The best order of 6 unequal ions in a linear harmonic trap

6 classical particles move on the x axis: 2 of kind A (charge q = 1, trap energy 0.5x² + 0.1x) and 4 of kind B (charge q = 3, trap energy 1.5x² − 0.6x). A pair at distance r adds qq′/r. Find the order in the ground state, and enclose its energy E₀.

Bounds, including the cost of other orders, are rounded outwards (lower ones down, upper ones up), and the closest rival's energy down and its slack up. Percentages come from the printed bounds.

In a fixed order each pair energy is convex in x′ − x, so it lies above its tangent at trial positions, a constant force qq′/r². The particles then decouple. With G the net force on one from the others and the linear term, minimizing kx²/2 − Gx, where k = q, gives E ≥ E_trial − Σ (kx − G)²/(2k) for that whole order. Take AABBBB at −3.09, −2.29, −1.25, −0.01, 1.21, 2.57. For each later particle, a row gives the distance, the pair energy and the force on that particle.
A₁ | 0.8, 1.25, 1.563 | 1.84, 1.63043, 0.886 | 3.08, 0.97403, 0.316 | 4.3, 0.69767, 0.162 | 5.66, 0.53004, 0.094
A₂ | 1.04, 2.88462, 2.774 | 2.28, 1.31579, 0.577 | 3.5, 0.85714, 0.245 | 4.86, 0.61728, 0.127
B₃ | 1.24, 7.25806, 5.853 | 2.46, 3.65854, 1.487 | 3.82, 2.35602, 0.617
B₄ | 1.22, 7.37705, 6.047 | 2.58, 3.48837, 1.352
B₅ | 1.36, 6.61765, 4.866
particle | G | kx | slack
A₁ | −3.121 | −3.09 | 0.00048
A₂ | −2.26 | −2.29 | 0.00045
B₃ | −3.697 | −3.75 | 0.00047
B₄ | −0.053 | −0.03 | 8.8×10⁻⁵
B₅ | 3.675 | 3.63 | 0.00034
B₆ | 7.656 | 7.71 | 0.00049
The rows' pair energies sum to 5.08217 + 5.67483 + 13.27262 + 10.86542 + 6.61765, and the trap adds 19.79350. The minimum for AABBBB is therefore in [61.3038, 61.3062].

trial for AABBBB | lower | upper | gap/E₀
equal spacing 1.1 from −3.25, matched to the equilibrium | 56.6 | 62.4 | 9.5%
equilibrium rounded to 0.1 | 61.03 | 61.35 | 0.52%
equilibrium rounded to 0.01 | 61.3038 | 61.3062 | 0.0039%
equilibrium rounded to 0.001 | 61.305857 | 61.305871 | 2.3×10⁻⁵%

The closest rival, ABABBB, taken at −3, −1.8, −0.9, 0, 1.2, 2.6, has the unbalanced forces −0.009, 0.137, 0.102, −0.167, 0.509, −0.471, so it can't go below its energy less its slack, 62.089 − 0.094 = 61.995. Certifying all 15 orders at their equilibria, in interval arithmetic, took 0.03 s.
rank | order | spacings | E, at least
1 | AABBBB | 0.81, 1.04, 1.24, 1.22, 1.35 | 61.305868
2 | ABABBB | 1.21, 0.90, 0.89, 1.21, 1.35 | 62.075
3 | ABBABB | 1.22, 1.26, 0.84, 0.88, 1.34 | 62.52
4 | ABBBBA | 1.23, 1.28, 1.21, 1.26, 1.13 | 62.61
5 | ABBBAB | 1.22, 1.27, 1.19, 0.89, 0.98 | 62.74
6 | BAABBB | 0.91, 0.59, 0.86, 1.21, 1.35 | 63.25
7 | BABABB | 0.94, 0.90, 0.84, 0.87, 1.34 | 63.61
8 | BABBBA | 0.95, 0.92, 1.20, 1.26, 1.13 | 63.68
9 | BABBAB | 0.95, 0.91, 1.18, 0.88, 0.98 | 63.81
10 | BBABBA | 1.33, 0.85, 0.86, 1.25, 1.13 | 64.23
11 | BBAABB | 1.31, 0.81, 0.55, 0.85, 1.33 | 64.27
12 | BBABAB | 1.32, 0.84, 0.85, 0.88, 0.98 | 64.37
13 | BBBABA | 1.34, 1.19, 0.85, 0.91, 1.12 | 64.54
14 | BBBBAA | 1.34, 1.21, 1.21, 0.96, 0.76 | 64.64
15 | BBBAAB | 1.34, 1.18, 0.82, 0.58, 0.95 | 64.77
The first equilibrium's energy is at most 61.305869. So 61.305868 ≤ E₀ ≤ 61.305869, and the ground state is AABBBB. Any other order costs at least 0.76 more, about 1.2% of E₀.